A moment hierarchy for spins 1/2 on a polyhedron of 12 triangles and 8 hexagons

All 24 sites have spin s = 1/2. H = Σ J Sᵢ·Sⱼ over 42 bonds:
J = 1 on the path 1–2–…–24, 1–15, 1–16, 2–22, 3–5, 3–22, 4–14, 5–7, 6–12, 7–20, 8–20, 9–11, 10–17, 10–18, 11–13, 13–15, 16–24, 17–24, 19–21, 21–23
It has 1.7×10⁷ states and 24 site symmetries. Enclose its ground-state energy E₀.

Bounds are rounded outwards (lower ones down, upper ones up). Gaps and percentages come from the printed bounds.

Luttinger–Tisza. The matrix J has det(x − J) = x²(x + 2)⁷(x + 1)(x − 1)(x − 2)²(x − 3)(x² − 3x − 2)(x² − 2)²(x² − 2x − 2)². Its lowest eigenvalue is −2 (7-fold), so J + μ ⪰ 0 for μ = 2. Then H + ½Σ μSᵢ² is a sum of squares, and E₀ ≥ −½Σ μ s(s+1) = −½(24×2×0.75) ≥ −18.000. With s² instead, unentangled states have ⟨H⟩ ≥ −6.000.

Or split H into solvable pieces and their symmetry images, and add up the minima. S(A) sums the spins on the sites A:
  0.5 S(1,15,16)² ≥ 0.5×(1/2)×(3/2) = 0.375 [12 images]
  S₁·S₂ ≥ −(1/2)×(1/2 + 1) = −0.75; likewise S₄·S₁₄, S₆·S₁₂, S₈·S₉, S₁₈·S₁₉ and S₂₃·S₂₄
Subtract the squares' s(s+1) terms, 18×0.75 = 13.5. So E₀ ≥ 12×0.375 − 6×0.75 − 13.5 = −13.5. Luttinger–Tisza's optimum would make 0.5 S(1,15,16)² ≈ 0.00, below its minimum.

Singlets on 1–15, 2–22, 3–5, 4–14, 6–12, 7–20, 8–9, 10–17, 11–13, 16–24, 18–19, 21–23 give E₀ ≤ −12×0.75 = −9.

Matrix-product states of spin 0 keeping 10, 30, 100 and 300 multiplets (7 s) certify E₀ ≤ −10.858, −11.010, −11.032 and −11.033. From below, minimize ⟨H⟩ over moments that obey ⟨O†O⟩ ≥ 0 for O in a growing span of operators, and two commutator conditions that any ground state meets. Quadratics are Sᵢ·Sⱼ, Sᵢ×Sⱼ and the symmetric traceless tensors SᵢᵃSⱼᵇ. Gaps are relative to the best trial energy, −11.033:
  the identity and the 24 spins, which is Luttinger–Tisza with the best μ (20 moments, <0.1 s): E₀ ≥ −18.000, gap 63%
  + quadratics on the 42 bonds (153 moments, 0.1 s): E₀ ≥ −12.236, gap 11%
  + quadratics on 114 pairs within distance 2 (699 moments, 1 s): E₀ ≥ −11.810, gap 7.0%
  + quadratics on all 276 pairs (1472 moments, 10 s): E₀ ≥ −11.517, gap 4.4%
  + ⟨[H, Sᵢ·Sⱼ×Sₖ]⟩ = 0 (1472 moments, 11 s): E₀ ≥ −11.493, gap 4.2%
  + ⟨[O†, [H, O]]⟩ ≥ 0 (1472 moments, 36 s): E₀ ≥ −11.437, gap 3.7%
  + Sᵢ(Sⱼ·Sₖ) and Sᵢ·Sⱼ×Sₖ on connected sites (3207 moments, 63 s): E₀ ≥ −11.157, gap 1.1%
So −0.4649 ≤ E₀/24 ≤ −0.4597. Entanglement gains at least −6 + 11.033 = 5.033, and the enclosure's width, 0.124, is 2.5% of that.

The quadratics gain 6.483 in reaching −11.517. That bound falls to −11.654 (2% of the gain lost) without Sᵢ·Sⱼ, falls to −11.719 (3% of the gain lost) without Sᵢ×Sⱼ and falls to −11.588 (1% of the gain lost) without the tensors.

Uncertified mean ⟨Sᵢ·Sⱼ⟩ in the last relaxation (trial state in brackets), for 144 of the 276 pairs:
  distance 1: −0.616 (−0.632) on 6 pairs like 1–2, −0.133 (−0.122) on 24 pairs like 1–15, −0.356 (−0.359) on 12 pairs like 3–5
  distance 2: 0.073 (0.073) on 24 pairs like 1–3, 0.053 (0.048) on 24 pairs like 1–13, 0.011 (0.013) on 12 pairs like 1–14, 0.107 (0.116) on 12 pairs like 3–7
  distance 3: −0.013 (−0.015) on 12 pairs like 1–4
  distance 4: 0.034 (0.031) on 12 pairs like 1–6
  distance 5: 0.015 (0.006) on 6 pairs like 1–8
The pieces' gap of 22% arises as the trial state's unrounded correlations give 0.5 S(1,15,16)² ≈ 0.52 against 0.375 and S₁·S₂ ≈ −0.63 against −0.75.

With ⟨H⟩ at most the trial energy, quadratics and commutators certify that in any ground state ⟨Sᵢ·Sⱼ⟩, averaged over the 24 pairs like 1–15, is in [−0.293, −0.063], out of [−0.75, 0.25]. Likewise S(S+1) ≤ 4.5, so the total spin is at most 1.